Testing seven moments of three qubits

X, Y, Z are Pauli matrices. Does any state have these means?
  (a) ⟨X₂⟩ = −0.1, ⟨X₁X₃⟩ = 0.3, ⟨Y₁Y₃⟩ = −0.5, ⟨Z₁Z₃⟩ = −0.3, ⟨X₁X₂X₃⟩ = 0, ⟨Y₁X₂Y₃⟩ = −0.3, ⟨Z₁X₂Z₃⟩ = −0.3
  (b) ⟨X₂⟩ = 0.4, ⟨X₁X₃⟩ = −0.1, ⟨Y₁Y₃⟩ = 0.1, ⟨Z₁Z₃⟩ = −0.3, ⟨X₁X₂X₃⟩ = −0.1, ⟨Y₁X₂Y₃⟩ = 0.1, ⟨Z₁X₂Z₃⟩ = −0.9
  (c) ⟨X₂⟩ = −0.3, ⟨X₁X₃⟩ = 0.3, ⟨Y₁Y₃⟩ = 0.8, ⟨Z₁Z₃⟩ = 0, ⟨X₁X₂X₃⟩ = 0.2, ⟨Y₁X₂Y₃⟩ = −0.6, ⟨Z₁X₂Z₃⟩ = −0.3
  (d) ⟨X₂⟩ = 0.1, ⟨X₁X₃⟩ = −0.1, ⟨Y₁Y₃⟩ = 0.3, ⟨Z₁Z₃⟩ = −0.7, ⟨X₁X₂X₃⟩ = −0.7, ⟨Y₁X₂Y₃⟩ = −0.3, ⟨Z₁X₂Z₃⟩ = −0.1

(a) For A = x₁·iY₁X₂ + x₂·Z₁X₃ + x₃·X₁Z₃ + x₄·iY₃ + x₅·iX₂Y₃ with real x, every state has ⟨A†A⟩ = xᵀMx ≥ 0. Here Mᵢⱼ is the real part of ⟨Oᵢ†Oⱼ⟩, for the operators O in A:
  M₁₁ = 1; M₁₂ = ⟨X₁X₂X₃⟩; M₁₃ = −⟨Z₁X₂Z₃⟩; M₁₄ = ⟨Y₁X₂Y₃⟩; M₁₅ = ⟨Y₁Y₃⟩
  M₂₂ = 1; M₂₃ = ⟨Y₁Y₃⟩; M₂₄ = −⟨Z₁Z₃⟩; M₂₅ = −⟨Z₁X₂Z₃⟩
  M₃₃ = 1; M₃₄ = ⟨X₁X₃⟩; M₃₅ = ⟨X₁X₂X₃⟩
  M₄₄ = 1; M₄₅ = ⟨X₂⟩
  M₅₅ = 1
With the given numbers, M = [[1, 0, 0.3, −0.3, −0.5], [0, 1, −0.5, 0.3, 0.3], [0.3, −0.5, 1, 0.3, 0], [−0.3, 0.3, 0.3, 1, −0.1], [−0.5, 0.3, 0, −0.1, 1]]. No principal 2 × 2 minor is negative. Completing squares,
  10xᵀMx = (1/10)(10x₁ + 3x₃ − 3x₄ − 5x₅)² + (1/10)(10x₂ − 5x₃ + 3x₄ + 3x₅)² + (3/55)(11x₃ + 9x₄ + 5x₅)² + (1/2860)(104x₄ − 161x₅)² − (199/52)x₅².

The squared forms are independent, so a negative coefficient makes xᵀMx negative for some x, and no state has these means. For example, A = iY₁X₂ − Z₁X₃ − X₁Z₃ + iY₃ + iX₂Y₃ demands 5 − 4⟨X₁X₂X₃⟩ + 4⟨Z₁X₂Z₃⟩ + 2⟨Y₁X₂Y₃⟩ + 4⟨Y₁Y₃⟩ + 2⟨Z₁Z₃⟩ − 2⟨X₁X₃⟩ + 2⟨X₂⟩ ≥ 0, but 5 + 4·(−0.3) + 2·(−0.3) + 4·(−0.5) + 2·(−0.3) − 2·0.3 + 2·(−0.1) = −0.2.

(b) With the given numbers, M = [[1, −0.1, 0.9, 0.1, 0.1], [−0.1, 1, 0.1, 0.3, 0.9], [0.9, 0.1, 1, −0.1, −0.1], [0.1, 0.3, −0.1, 1, 0.4], [0.1, 0.9, −0.1, 0.4, 1]]. Completing squares,
  10xᵀMx = (1/10)(10x₁ − x₂ + 9x₃ + x₄ + x₅)² + (19/10)(x₂ + x₃ − x₄ − x₅)² + (1/8)(8x₂ + 5x₄ + 11x₅)² + (39/8)(x₄ − x₅)² − 12x₅².

No state has these means: A = iY₁X₂ + Z₁X₃ − X₁Z₃ − iX₂Y₃ demands 4 + 4⟨X₁X₂X₃⟩ + 4⟨Z₁X₂Z₃⟩ − 4⟨Y₁Y₃⟩ ≥ 0, but 4 + 4·(−0.1) + 4·(−0.9) − 4·0.1 = −0.4.

(c) With the given numbers, M = [[1, 0.2, 0.3, −0.6, 0.8], [0.2, 1, 0.8, 0, 0.3], [0.3, 0.8, 1, 0.3, 0.2], [−0.6, 0, 0.3, 1, −0.3], [0.8, 0.3, 0.2, −0.3, 1]]. Completing squares,
  10xᵀMx = (1/10)(2x₁ + 10x₂ + 8x₃ + 3x₅)² + (1/10)(−6x₁ + 3x₃ + 10x₄ − 3x₅)² + (2/75)(15x₁ + 8x₃ + 14x₅)² + (1/22350)(149x₃ − 373x₅)² − (969/298)x₅².

No state has these means: A = 3iY₁X₂ + 2Z₁X₃ − 3X₁Z₃ + 2iY₃ − 2iX₂Y₃ demands 30 + 24⟨X₁X₂X₃⟩ + 26⟨Z₁X₂Z₃⟩ + 12⟨Y₁X₂Y₃⟩ − 24⟨Y₁Y₃⟩ − 8⟨Z₁Z₃⟩ − 12⟨X₁X₃⟩ − 8⟨X₂⟩ ≥ 0, but 30 + 24·0.2 + 26·(−0.3) + 12·(−0.6) − 24·0.8 − 12·0.3 − 8·(−0.3) = −0.6.

(d) With the given numbers, M = [[1, −0.7, 0.1, −0.3, 0.3], [−0.7, 1, 0.3, 0.7, 0.1], [0.1, 0.3, 1, −0.1, −0.7], [−0.3, 0.7, −0.1, 1, 0.1], [0.3, 0.1, −0.7, 0.1, 1]]. Completing squares,
  10xᵀMx = (1/10)(10x₁ − 7x₂ + x₃ − 3x₄ + 3x₅)² + (1/510)(51x₂ + 37x₃ + 49x₄ + 31x₅)² + (1/11424)(−217x₃ + 224x₄ − 55x₅)² + (1/352)(33x₃ − 113x₅)² − (2258/77)x₅².

No state has these means: A = iY₁X₂ + Z₁X₃ − X₁Z₃ − iX₂Y₃ demands 4 + 4⟨X₁X₂X₃⟩ + 4⟨Z₁X₂Z₃⟩ − 4⟨Y₁Y₃⟩ ≥ 0, but 4 + 4·(−0.7) + 4·(−0.1) − 4·0.3 = −0.4.